A sum of squares for free fermions on a graph of five sites and five bonds

The c are fermion operators, and n = c†c. There are N particles. Enclose the lowest eigenvalue E₀ of
  (a) H = (2c†₁c₂ + 2c†₂c₃ − c†₂c₄ + 2c†₃c₄ + 2c†₄c₅ + h.c.); N = 2
  (b) H = 4n₃ − (c†₁c₂ + c†₂c₃ + c†₂c₄ + c†₃c₄ + c†₄c₅ + h.c.); N = 3

Bounds are rounded outwards (lower ones down, upper ones up). Unless stated otherwise, percentages come from the rounded numbers as printed.

(a) The aim is to write the energy as a constant plus squares A†A, whose means cannot be negative. H is unchanged by complex conjugation and the site permutation (1 5)(2 4). Average the ground state over the group that these generate, and write ≃ between operators that then have equal means. Then H ≃ 8c†₁c₂ + 8c†₂c₃ − 2c†₂c₄. Take
  A₁ = 8c₁ + 10c₂ + 6c₃ − c₄
    A₁†A₁ = 64n₁ + 100n₂ + 36n₃ + n₄ + (80c†₁c₂ + 48c†₁c₃ − 8c†₁c₄ + 60c†₂c₃ − 10c†₂c₄ − 6c†₃c₄ + h.c.) ≃ 64n₁ + 101n₂ + 36n₃ + 160c†₁c₂ + 96c†₁c₃ − 16c†₁c₄ + 108c†₂c₃ − 20c†₂c₄
  A₂ = c₂ + 2c₃ − 2c₅
    A₂†A₂ = n₂ + 4n₃ + 4n₅ + (2c†₂c₃ − 2c†₂c₅ − 4c†₃c₅ + h.c.) ≃ 4n₁ + n₂ + 4n₃ − 8c†₁c₃ − 4c†₁c₄ + 4c†₂c₃
  A₃ = 4c†₁ − 5c†₂ + 4c†₃ − 2c†₄
    A₃†A₃ = 61 − 16n₁ − 25n₂ − 16n₃ − 4n₄ + (20c†₁c₂ − 16c†₁c₃ + 8c†₁c₄ + 20c†₂c₃ − 10c†₂c₄ + 8c†₃c₄ + h.c.) ≃ 61 − 16n₁ − 29n₂ − 16n₃ + 40c†₁c₂ − 32c†₁c₃ + 16c†₁c₄ + 56c†₂c₃ − 20c†₂c₄
  (Σn − 2) ≃ −2 + 2n₁ + 2n₂ + n₃, whose mean is 0
Let W = A₁†A₁ + 4A₂†A₂ + 2A₃†A₃ − 24(Σn − 2), and compare it with the energy term by term:
operator | coefficient in W | in 30H
c†₁c₂ | 160 + 2·40 = 240 | 240
c†₂c₃ | 108 + 4·4 + 2·56 = 236 | 240
c†₂c₄ | −20 + 2·(−20) = −60 | −60
n₁ | 64 + 4·4 + 2·(−16) − 24·2 = 0 | 0
c†₁c₃ | 96 + 4·(−8) + 2·(−32) = 0 | 0
c†₁c₄ | −16 + 4·(−4) + 2·16 = 0 | 0
n₂ | 101 + 4 + 2·(−29) − 24·2 = −1 | 0
n₃ | 36 + 4·4 + 2·(−16) − 24 = −4 | 0
1 | 2·61 − 24·(−2) = 170 | 0
So 30H ≃ W − 170 + n₂ + 4n₃ + 4c†₂c₃. As ⟨W⟩ ≥ 0 and products of n's have means in [0, 1] and the other terms in [−½, ½], E₀ ≥ (−170 − 2)/30 = −86/15 ≥ −5.7334.

For an upper bound, take the state (unnormalized; a ket lists its sites' occupations, and its own creation operators stand in the order of those sites):
  2|11000⟩ − 3|10100⟩ + 4|10010⟩ − 3|10001⟩ + 2|01100⟩ − 4|01010⟩ + 4|01001⟩ + 2|00110⟩ − 3|00101⟩ + 2|00011⟩ on sites 1, 2, 3, 4 and 5, with ⟨c†₁c₂⟩ = ⟨c†₄c₅⟩ = −34/91, ⟨c†₂c₃⟩ = ⟨c†₃c₄⟩ = −2/7, ⟨c†₂c₄⟩ = 12/91
This gives 8·(−34/91) + 8·(−2/7) − 2·(12/91) = −72/13 from the hopping. So ⟨H⟩ = −72/13 ≤ −5.5384.

Hence −5.7334 ≤ E₀ ≤ −5.5384, a gap of 3.5% of the energy that the trial state gains by hopping (5.538). Numerically (uncertified) E₀ ≈ −5.5616, so the lower bound has 88% of the slack. Of the unrounded lower bound's slack in the ground state, in shares rounded to add up, the squares in turn hold 8%, 36%, 8%, and the leftover terms 48%.

(b) Average as before. Then H ≃ 4n₃ − 4c†₁c₂ − 4c†₂c₃ − 2c†₂c₄. Take
  A₁ = 2c₁ − 3c₂ + 7c₃ + c₄ − c₅
    A₁†A₁ = 4n₁ + 9n₂ + 49n₃ + n₄ + n₅ − (6c†₁c₂ − 14c†₁c₃ − 2c†₁c₄ + 2c†₁c₅ + 21c†₂c₃ + 3c†₂c₄ − 3c†₂c₅ − 7c†₃c₄ + 7c†₃c₅ + c†₄c₅ + h.c.) ≃ 5n₁ + 10n₂ + 49n₃ − 14c†₁c₂ + 14c†₁c₃ + 10c†₁c₄ − 4c†₁c₅ − 28c†₂c₃ − 6c†₂c₄
  A₂ = c†₁ − 4c†₂ − 4c†₃ − 10c†₄ − 9c†₅
    A₂†A₂ = 214 − n₁ − 16n₂ − 16n₃ − 100n₄ − 81n₅ + (4c†₁c₂ + 4c†₁c₃ + 10c†₁c₄ + 9c†₁c₅ − 16c†₂c₃ − 40c†₂c₄ − 36c†₂c₅ − 40c†₃c₄ − 36c†₃c₅ − 90c†₄c₅ + h.c.) ≃ 214 − 82n₁ − 116n₂ − 16n₃ − 172c†₁c₂ − 64c†₁c₃ − 52c†₁c₄ + 18c†₁c₅ − 112c†₂c₃ − 80c†₂c₄
  (Σn − 3) ≃ −3 + 2n₁ + 2n₂ + n₃, whose mean is 0
Let W = 9A₁†A₁ + 2A₂†A₂ + 71(Σn − 3):
operator | in W | in 120H
c†₁c₂ | 9·(−14) + 2·(−172) = −470 | −480
c†₂c₃ | 9·(−28) + 2·(−112) = −476 | −480
c†₂c₄ | 9·(−6) + 2·(−80) = −214 | −240
n₃ | 9·49 + 2·(−16) + 71 = 480 | 480
n₁ | 9·5 + 2·(−82) + 71·2 = 23 | 0
c†₁c₃ | 9·14 + 2·(−64) = −2 | 0
c†₁c₄ | 9·10 + 2·(−52) = −14 | 0
c†₁c₅ | 9·(−4) + 2·18 = 0 | 0
n₂ | 9·10 + 2·(−116) + 71·2 = 0 | 0
1 | 2·214 + 71·(−3) = 215 | 0
So 120H ≃ W − 215 − 23n₁ − 10c†₁c₂ + 2c†₁c₃ + 14c†₁c₄ − 4c†₂c₃ − 26c†₂c₄. Thus E₀ ≥ (−215 − 23 − 5 − 1 − 7 − 2 − 13)/120 = −133/60 ≥ −2.2167.

For an upper bound, take the state:
  3|11010⟩ + 5|11001⟩ + |10110⟩ + 2|10101⟩ + 5|10011⟩ + |01101⟩ + 3|01011⟩ on sites 1, 2, 3, 4 and 5, with ⟨c†₁c₂⟩ = ⟨c†₄c₅⟩ = 17/74, ⟨c†₂c₃⟩ = ⟨c†₃c₄⟩ = 13/74, ⟨c†₂c₄⟩ = 25/74, ⟨n₃⟩ = 3/37
This gives −4·(17/74) − 4·(13/74) − 2·(25/74) = −85/37 from the hopping and 4·(3/37) = 12/37 from the site terms. So ⟨H⟩ = −73/37 ≤ −1.9729.

Hence −2.2167 ≤ E₀ ≤ −1.9729, a gap of 11% of the energy that the trial state gains by hopping (2.297). Numerically E₀ ≈ −2.0057, so the lower bound has 87% of the slack. The squares hold 15%, 20%, and the leftover terms 65%.